Ground-state phase diagram of the hard-core lattice gas on the ruby lattice

The infinite ruby lattice has sites (−1,−1), (2,−1), (1,1), (3,1), (−1,2), (1,3), repeated with periods (5,0) and (0,5), with metric R² = x² + xy + y². Each site has an occupation n = 0 or 1, and H = Σ V nᵢnⱼ − Σ μ nᵢ, counting each pair once, with couplings labelled by symmetry class. No two particles may form a pair of class 1.

class | R² | example | pairs per site
1 | 3 | (2,−1) to (1,1) | 1
2 | 4 | (1,1) to (3,1) | 1
3 | 7 | (4,−1) to (1,1) | 1
4 | 9 | (−2,1) to (1,1) | 1

Bound the ground-state energy per site, E₀, for all real V₂, V₃, V₄ and μ.

With spatial averages θ = ⟨n⟩ and P = ⟨nᵢnⱼ⟩, the energy per site is E = −μθ + V₂P₂ + V₃P₃ + V₄P₄. An inequality that holds in every state of a small cluster can be averaged over all the cluster's symmetry images. That makes it a linear constraint on these moments in any configuration, periodic or not. Below, a, b, c, … are the values on a cluster's sites, in order, and brackets give the classes of their pairs.

On the pair a (−2,1), b (1,1) [in class 4], L₁ = ⟨a(1−b)⟩ = θ − P₄ ≥ 0.
On the right triangle a (2,−1), b (1,1), c (3,1) [ab excluded; bc in class 2; ac in 3], the integer N = a+b−c has ⟨N⟩ = θ and ⟨N²⟩ = 3θ − 2P₂ − 2P₃, so N(N−1) ≥ 0 gives L₂ = θ − P₂ − P₃ ≥ 0.
On (−2,1), (1,1), (−1,2) [ac, bc excluded; ab in 4], (a+b+c−1)(a+b+c−2) ≥ 0 gives L₃ = 1 − 3θ + P₄ ≥ 0.
On (1,1), (3,1), (1,3) [all pairs in class 2], (a+b+c−1)(a+b+c−2) ≥ 0 gives L₄ = 1 − 3θ + 3P₂ ≥ 0.
On a (1,3), b (−1,2), c (2,−1), d (3,1) [da in 2; ab, cd in 3; bc in 4], one of a = b, b = c, c = d, d ≠ a must fail. Their failure rates obey 2(2θ − 2P₃) + (2θ − 2P₄) + (1 − 2θ + 2P₂) ≥ 1, or L₅ = 2θ + P₂ − 2P₃ − P₄ ≥ 0.
On the rectangle a (2,−1), b (4,−1), c (1,1), d (3,1) [ac, bd excluded; ab, cd in 2; ad, bc in 3], N = a+b+c+d has ⟨N⟩ = 4θ and ⟨N²⟩ = 4θ + 4P₂ + 4P₃, so (N−1)(N−2) ≥ 0 gives L₆ = 1 − 4θ + 2P₂ + 2P₃ ≥ 0.
On a (1,−2), b (4,−1), c (1,1), d (3,1) [bd excluded; cd in 2; bc in 3; ac in 4; ab in a further class 6, with R² = 13; ad in a further class 7, with R² = 19], N = b+c+d−a has ⟨N⟩ = 2θ and ⟨N²⟩ = 4θ + 2P₂ + 2P₃ − 2P₄ − 2P₆ − 2P₇, so N(N−1) ≥ 0 gives θ + P₂ + P₃ − P₄ − P₆ − P₇ ≥ 0. On a (4,−1), b (1,1), c (3,1), d (−1,2), e (1,3), f (2,4) [ac, bd, ef excluded; bc, be, ce in 2; ab, cf, de in 3; ae, bf, cd in 6; ad, af, df in 7], N = a+b+c+d+e+f has ⟨N⟩ = 6θ and ⟨N²⟩ = 6θ + 6P₂ + 6P₃ + 6P₆ + 6P₇, so (N−1)(N−2) ≥ 0 gives 1 − 6θ + 3P₂ + 3P₃ + 3P₆ + 3P₇ ≥ 0. Adding these two with weights 3 and 1 cancels P₆ and P₇ and leaves L₇ = 1 − 3θ + 6P₂ + 6P₃ − 3P₄ ≥ 0.
On a (2,−1), b (4,−1), c (1,1), d (3,1), e (−1,2), f (4,2), g (2,4), add these lines, whose means follow the arrows:
  g − e → 0
  −(ab + cd) − 2fg → −4P₂
  −(ad + bc + dg) → −3P₃
  2bf + ae → 3P₄
  eg − bg → 0, in class 7
Over 50 allowed states the least sum is −1, so L₈ = 1 − 4P₂ − 3P₃ + 3P₄ ≥ 0.
On a (3,−4), b (6,−4), c (1,−2), d (6,−2), e (2,−1), f (4,−1), g (−2,1), k (1,1), l (3,1), m (6,1), o (−1,2), p (4,2), r (−4,3), s (1,3), t (6,3), u (−1,4), v (2,4), w (−4,6), β (−2,6), γ (1,6), ζ (3,6), add:
  −3(c + d + g + m + β + γ) − 6(e + f + o + p + u + v) → −54θ
  −3(ac + bd + gr + mt + wβ + γζ) − 6(ef + ou + pv) − 10(kl + ks + ls) → −66P₂
  −(ae + bf + or + pt + uw + vζ) − 8(el + fk + ku + lv + os + ps) → −54P₃
  9(ck + dl + gk + lm + sβ + sγ) + 6(eo + fp + uv) − 6(cg + dm + βγ) → 54P₄
  af + be + ow + pζ + ru + tv − (cf + de + gu + mv + oβ + pγ) → 0, in class 6
  3(ad + bc + gw + mζ + rβ + tγ) − 3(cl + dk + gs + kβ + lγ + ms) → 0, in class 7
Over 140,608 allowed states the least sum is −36, so L₉ = 6 − 9θ − 11P₂ − 9P₃ + 9P₄ ≥ 0.

These, with the obvious P₂ ≥ 0, P₃ ≥ 0 and P₄ ≥ 0, enclose a polytope with 16 vertices. As E is linear, its least value at a vertex bounds E₀ from below.

vertex | k with Lₖ = 0 | θ | P₂ | P₃ | P₄ | E
I | 1, 2, 3, 6 | 1/2 | 1/2 | 0 | 1/2 | (V₂ + V₄ − μ)/2
II | 2, 3, 4, 5, 8, 9 | 1/3 | 0 | 1/3 | 0 | (V₃ − μ)/3
III | 1, 2, 5 | 0 | 0 | 0 | 0 | 0
IV | 1, 2, 3, 4, 5, 6 | 1/2 | 1/6 | 1/3 | 1/2 | (V₂ + 2V₃ + 3V₄ − 3μ)/6
V | 3, 4, 6 | 1/3 | 0 | 1/6 | 0 | (V₃ − 2μ)/6
VI | 6, 7 | 1/4 | 0 | 0 | 1/12 | (V₄ − 3μ)/12
VII | 1, 6, 7 | 1/3 | 1/6 | 0 | 1/3 | (V₂ + 2V₄ − 2μ)/6
VIII | 3, 6 | 1/3 | 1/6 | 0 | 0 | (V₂ − 2μ)/6
IX | 1, 4, 5, 6, 7 | 1/3 | 0 | 1/6 | 1/3 | (V₃ + 2V₄ − 2μ)/6
X | 1, 7 | 1/6 | 0 | 0 | 1/6 | (V₄ − μ)/6
XI | 3, 8 | 1/3 | 1/4 | 0 | 0 | (3V₂ − 4μ)/12
XII | 2, 8 | 1/4 | 1/4 | 0 | 0 | (V₂ − μ)/4
XIII | 6 | 1/4 | 0 | 0 | 0 | −μ/4
XIV | 2, 8, 9 | 3/8 | 3/8 | 0 | 1/6 | (9V₂ + 4V₄ − 9μ)/24
XV | 3, 8, 9 | 10/27 | 1/3 | 0 | 1/9 | (9V₂ + 3V₄ − 10μ)/27
XVI | 2, 3, 9 | 3/7 | 3/7 | 0 | 2/7 | (3V₂ + 2V₄ − 3μ)/7

Periodic structures realize these:
I: particles only where x ≡ 2, 4 mod 5 (6-site cell).
II: particles only where y ≡ 2, 3 mod 5 (6-site cell).
III: the empty lattice.
IV: particles only where y ≡ 1, 4, 7, 8 mod 10 (12-site cell).
V: particles only at (−1,−1), (1,1), (2,4), (3,6), with periods (5,0), (−5,10) (12-site cell).
VI: particles only at (−1,−3), (3,1), (−1,4), with periods (5,0), (−5,10) (12-site cell).
VII: particles only where 4x − y ≡ 1, 3, 6, 13 mod 15 (18-site cell).
VIII: particles only at (−1,−1), (1,1), (8,1), (4,2), (2,4), (1,8), with periods (5,5), (−5,10) (18-site cell).
IX: particles only where 4x − y ≡ 1, 9, 12, 13 mod 15 (18-site cell).
X: particles only where 4x − y ≡ 2, 14 mod 15 (18-site cell).
XI: particles only at (−1,−3), (−3,−1), (−1,−1), (1,1), (3,1), (1,3), (4,4), (6,6), with periods (10,0), (0,10) (24-site cell).
XII: particles only at (−1,−3), (−3,−1), (−1,−1), (1,1), (3,1), (1,3), with periods (10,0), (0,10) (24-site cell).
XIII: particles only at (4,−3), (−1,−1), (1,1), (6,3), (2,4), (−2,6), with periods (10,0), (0,10) (24-site cell).
XIV: particles only where 19x − y ≡ 1, 3, 6, 8, 12, 14, 26, 28, 32, 34, 37, 39 mod 40 (48-site cell).
XV: particles only at (−3,−6), (−1,−6), (2,−6), (4,−6), (6,−4), (8,−4), (−1,−3), (6,−2), (−3,−1), (−1,−1), (1,1), (3,1), (6,1), (8,1), (−4,3), (1,3), (6,3), (−6,7), (−1,7), (4,7), with periods (15,0), (0,15) (54-site cell).

No structure was found for XVI, so the bounds do not meet everywhere. At μ = 3, V₂ = −2, V₃ = 0, V₄ = 2, for example, XVI and XV give −11/7 ≤ E₀ ≤ −14/9, a gap of 1.0% of the range of the realized vertices' energies, −14/9 to 0. A structure found away from the vertices narrows this gap. A realized vertex is a ground state wherever no adjacent vertex (in brackets) is lower, for example:
XIII: μ ≥ 0 (III), 2V₃ ≥ μ (V), V₄ ≥ 0 (VI), 2V₂ ≥ μ (VIII).
XIV: 8V₃ + μ ≥ 9V₂ + 4V₄ (II), 3μ ≥ 3V₂ + 4V₄ (XII), μ ≥ 9V₂ + 12V₄ (XV), 9V₂ + 20V₄ ≥ 9μ (XVI).
XV: 9V₃ + μ ≥ 9V₂ + 3V₄ (II), 4μ ≥ 9V₂ + 12V₄ (XI), 9V₂ + 12V₄ ≥ μ (XIV), 18V₂ + 33V₄ ≥ 11μ (XVI).

The last table starts from the box in which each moment has its own range, and admits the Lₖ by cluster size. It counts the region's vertices and those that a structure realizes. The searches whose results were kept took 1 s.

inequalities | vertices | realized | relative volume
none | 16 | 1 | 478
up to 2 sites | 12 | 1 | 239
up to 3 sites | 9 | 4 | 1.47
up to 4 sites | 10 | 8 | 1.02
up to 6 sites | 12 | 11 | 1.01
up to 7 sites | 14 | 13 | 1.0003
up to 21 sites | 16 | 15 | 1.0000